Glauber dynamics of the Ising antiferromagnet on the diamond chain

Every site of the diamond chain (each hub site has 4 slanted bonds; each side site has 2 slanted bonds and 1 vertical bond) has a spin + or −. A configuration's weight has a factor 3/4 per slanted bond with equal spins and 1/6 per vertical bond with equal spins. At rate 1 each site is redrawn given the rest. Bound the generator's least nonzero decay rate Δ, for all large periodic systems whose length is a multiple of 6 cells.

All bounds and ranges are rounded outwards (lower limits down, upper ones up). The percentage width comes from the printed bounds.

Dobrushin's bound. A one-site difference between two coupled copies heals at rate 1. It spreads to a neighbour no faster than its influence, the total variation by which it changes that neighbour's law. So Δ ≥ 1 − Σ influence. Throughout, outside neighbours are treated as independent, even if shared or adjacent, which only adds cases. A site's law, as one neighbour (the partner) changes, with one row for each value of its odds:
other neighbours | odds +:− without the partner | P(+) if the partner is +, − | influence
hub site, slanted bond:
slanted +++ | 27:64 | 81/337, 9/25 | 1008/8425
slanted ++− | 3:4 | 9/25, 1/2 | 7/50
slanted +−− | 4:3 | 1/2, 16/25 | 7/50
slanted −−− | 64:27 | 16/25, 256/337 | 1008/8425
side site, slanted bond:
slanted +, vertical + | 1:8 | 3/35, 1/7 | 2/35
slanted +, vertical − | 9:2 | 27/35, 6/7 | 3/35
slanted −, vertical + | 2:9 | 1/7, 8/35 | 3/35
slanted −, vertical − | 8:1 | 6/7, 32/35 | 2/35
side site, vertical bond:
slanted ++ | 9:16 | 3/35, 27/35 | 24/35
slanted +− | 1:1 | 1/7, 6/7 | 5/7
slanted −− | 16:9 | 8/35, 32/35 | 24/35
Here weighting hub and side sites 3:7 multiplies each term by the neighbour's weight over the site's, and 1 − max((28/3)·3/35, (6/7)·0.14 + 1·5/7) gives Δ ≥ 29/175.

Pairs. Minus the generator is a sum H of projectors hₓ = 1 − (conditional average over site x), which commute unless adjacent, so H² ≥ H + Σ{h,h′} over bonds. Also {h,h′} ≥ −c(th + h′/t) for any t > 0, with c the two sites' maximal correlation given the rest. The largest distinct values:
bond | their odds without each other | joint weights | c²
slanted | 27:64, 1:8 | [[81,864], [256,1536]] | 96768²/(945·1792·337·2400) = 0.00684
slanted | 27:64, 9:2 | [[243,72], [768,128]] | 24192²/(315·896·1011·200) = 0.0103
slanted | 3:4, 1:8 | [[9,96], [16,96]] | 672²/(105·112·25·192) = 1/125
slanted | 3:4, 9:2 | [[27,8], [48,8]] | 168²/(35·56·75·16) = 3/250
vertical | 9:16, 9:16 | [[81,864], [864,256]] | 725760²/(945·1120·945·1120) = 0.470
vertical | 9:16, 1:1 | [[9,54], [96,16]] | 5040²/(63·112·105·70) = 24/49
vertical | 1:1, 1:1 | [[1,6], [6,1]] | 35²/(7·7·7·7) = 25/49
So c ≤ 0.1096 on slanted bonds and 5/7 on vertical bonds. Then weighting hub and side sites 5:9 multiplies each term by the neighbour's weight over the site's, and 1 − max((36/5)·0.1096, (10/9)·0.1096 + 1·5/7) gives Δ ≥ 0.163.

The coefficient of h may depend on the other sites, which h leaves alone. An exact check shows {h,h′} + ah + a′h′ ≥ 0 with these a, listed by the site's odds without its partner, for partner +, −:
hub site, slanted bond: 27:64 → 0.201, 0.175; 3:4 → 0.21, 0.201; 4:3 → 0.201, 0.21; 64:27 → 0.175, 0.201
side site, slanted bond: 1:8 → 0.046, 0.037; 9:2 → 0.064, 0.053; 2:9 → 0.053, 0.064; 8:1 → 0.037, 0.046
side site, vertical bond: 9:16 → 0.713, 0.676; 16:9 → 0.676, 0.713; 1:1 → 0.715, 0.715
Over its bonds, a site's a add up, for example, to 2·0.201 + 2·0.201 = 0.804 amid slanted ++−− (hub); 2·0.046 + 0.713 = 0.805 amid slanted ++, vertical + (side); 2·0.064 + 0.676 = 0.804 amid slanted ++, vertical − (side); 0.037 + 0.053 + 0.715 = 0.805 amid slanted +−, vertical + (side); 0.053 + 0.037 + 0.715 = 0.805 amid slanted +−, vertical − (side); 2·0.064 + 0.676 = 0.804 amid slanted −−, vertical + (side); 2·0.046 + 0.713 = 0.805 amid slanted −−, vertical − (side). The largest possible sum is 0.805, so Δ ≥ 0.195.

Clusters. A semidefinite program shares the products in H² among the bonds and the connected sets of k sites, so that each set's Σb{h,h′} + Σah is ≥ 0 for every boundary. Then Δ ≥ 1 − Σa, summed over the sets that contain a site.
k | shapes | boundary cases | Δ ≥ (each a constant) | Δ ≥ (each a depends on the neighbours) | unknowns in the latter | seconds
2 | 2 | 22 | 0.170 | 0.196 | 22 | 0.03
3 | 3 | 81 | 0.294 | 0.298 | 76 | 0.1
4 | 3 | 148 | 0.298 | 0.299 | 114 | 0.9
5 | 5 | 364 | 0.299 | 0.299 | 189 | 17
Without the positive products of non-neighbours, k = 5 gives 0.298.

Upper bound. Δ ≤ ⟨H²⟩/⟨H⟩ for any test function. Take Σεₓuₓ, with u = 1, −1 on +, − and ε having phases in multiples of π/3 whose differences have mean cosine 0 on slanted bonds and −1 on vertical bonds (averaging over the pattern's symmetric images gives every such bond that mean), of size 1:4 on hub and side sites. With dₓ = hₓuₓ, the ratio is 1 + 2Σ_bonds Re(ε*ε′)⟨dd′⟩/Σ_sites |ε|²⟨d²⟩. Each average lies between its extremes over all boundary conditions of a surrounding patch:
patch | ⟨d²⟩ hub | ⟨d²⟩ side | ⟨dd′⟩ slanted | ⟨dd′⟩ vertical | Δ ≤
6 sites (0.02 s) | 0.9761 to 0.9771 | 0.508 to 0.5082 | 0.07028 to 0.07035 | 0.35531 to 0.35536 | 0.341
10 sites (0.03 s) | 0.976252 to 0.976255 | 0.50811 to 0.508111 | 0.07029 to 0.070291 | 0.355331 to 0.355332 | 0.341
14 sites (0.05 s) | 0.976253 to 0.976254 | 0.50811 to 0.508111 | 0.07029 to 0.070291 | 0.355331 to 0.355332 | 0.341
20 sites (0.9 s) | 0.976253 to 0.976254 | 0.50811 to 0.508111 | 0.07029 to 0.070291 | 0.355331 to 0.355332 | 0.341
Per cell, the last is 1 + (−32·0.355331)/(0.976254 + 32·0.508111). So 0.299 ≤ Δ ≤ 0.341, a width of 12% of the upper bound.